The Neumann gap of a polyomino of 18 squares

· · A · · ·
B C D E · ·
F G H I J K
L M N O P ·
Q R · · · ·

With ∂ψ/∂n = 0 on the boundary of these 18 unit squares, the continuum −∇² has λ₁ = 0. Bound λ₂. Where does the comparison with a graph lose?

Bounds are rounded outwards (lower ones down, upper ones up). Widths come from the printed bounds.

Let m be the mean of ψ on a square. Over adjacent pairs, Σ(m − m′)² ≤ ∫|∇ψ|², and the variance within the squares is at most ∫|∇ψ|²/π². Adding the variances between and within them gives 1/λ₂ ≤ 1/a + 1/π², where a is the gap of the squares' graph Laplacian.

Dropping BF, CG, EI, LM, MN, NO, OP and QR leaves a tree. Join every pair of squares by its path. By Cauchy–Schwarz, 18/a is at most the largest total length of the paths through one link.

link | smaller side | sizes | each side's summed distances to it | total length
GH | FGLMQR | 6, 12 | 9, 22 | 6×12 + 12×9 + 6×22 = 312
HI | IJKOP | 5, 13 | 6, 26 | 5×13 + 13×6 + 5×26 = 273
DH | ABCDE | 5, 13 | 5, 27 | 5×13 + 13×5 + 5×27 = 265
FG | FLQ | 3, 15 | 3, 37 | 3×15 + 15×3 + 3×37 = 201
IJ | JKP | 3, 15 | 2, 40 | 3×15 + 15×2 + 3×40 = 195
FL | LQ | 2, 16 | 1, 52 | 2×16 + 16×1 + 2×52 = 152
CD | BC | 2, 16 | 1, 42 | 2×16 + 16×1 + 2×42 = 132
GM | MR | 2, 16 | 1, 40 | 2×16 + 16×1 + 2×40 = 128
LQ | Q | 1, 17 | 0, 68 | 17 + 68 = 85
BC | B | 1, 17 | 0, 58 | 17 + 58 = 75
JK | K | 1, 17 | 0, 56 | 17 + 56 = 73
JP | P | 1, 17 | 0, 56 | 17 + 56 = 73
MR | R | 1, 17 | 0, 56 | 17 + 56 = 73
AD | A | 1, 17 | 0, 44 | 17 + 44 = 61
DE | E | 1, 17 | 0, 44 | 17 + 44 = 61
IO | O | 1, 17 | 0, 44 | 17 + 44 = 61
HN | N | 1, 17 | 0, 36 | 17 + 36 = 53

So a ≥ 3/52 and λ₂ ≥ 0.0573. The full Laplacian has the diagonal (1, 2, 3, 4, 2, 3, 4, 4, 4, 3, 1, 3, 4, 3, 3, 2, 2, 2). With 0.269 taken off it, the pivots are 0.731, 1.73, 2.15, 1.90, 1.20, 1.94, 2.15, 1.91, 1.44, 2.03, 0.240, 1.18, −1.98, 9.81, 3.59, 0.956, 1.11, 4.9×10⁻⁵. Only M's is negative, so a > 0.269 and λ₂ ≥ 0.261. From above, try a bilinear ψ with these corner values:

  ·   ·   1   1   ·   ·   ·
−10  −7  −1   3   6   ·   ·
−10  −8  −3   4  11  20  23
−12 −10  −4   4  13  19  23
−14 −13  −8   5  13  16   ·
−15 −14 −13   ·   ·   ·   ·

Summed from A to R, ∫|∇ψ|² = (40 + 40 + 196 + 192 + 220 + 48 + 196 + 340 + 394 + 348 + 76 + 52 + 256 + 700 + 436 + 144 + 12 + 124)/6 = 1907/3, ∫ψ² = (52 + 2776 + 910 + 114 + 1402 + 3624 + 1504 + 172 + 2500 + 9102 + 16294 + 5428 + 2884 + 364 + 2974 + 8442 + 7062 + 5242)/36 = 35423/18 and ∫ψ = −1/2. Without its mean, ψ gives λ₂ ≤ 0.324. On triangles of diameter h, Crouzeix–Raviart elements with Liu's correction, and conforming linear ones, give these lower and upper bounds:

h | edges | lower | upper | width/upper | time
1 | 119 | 0.280 | 0.323 | 13% | 10 ms
1/2 | 454 | 0.292 | 0.309 | 5.5% | 20 ms
1/4 | 1772 | 0.2971 | 0.3031 | 2.0% | 50 ms
1/8 | 7000 | 0.2988 | 0.3012 | 0.80% | 0.3 s (also bounding λ₃ to λ₆)

Test each step on an accurate normalized trial state, of energy 0.3000 (uncertified). Its Σ(m − m′)² is 0.265, which is 88% of that energy. Its means carry 97.6% of the norm, and their Rayleigh quotient on the graph is 0.272, against a ≈ 0.269. The largest jumps in m are 0.20 at NO, 0.18 at MN, 0.18 at IJ and 0.17 at HI.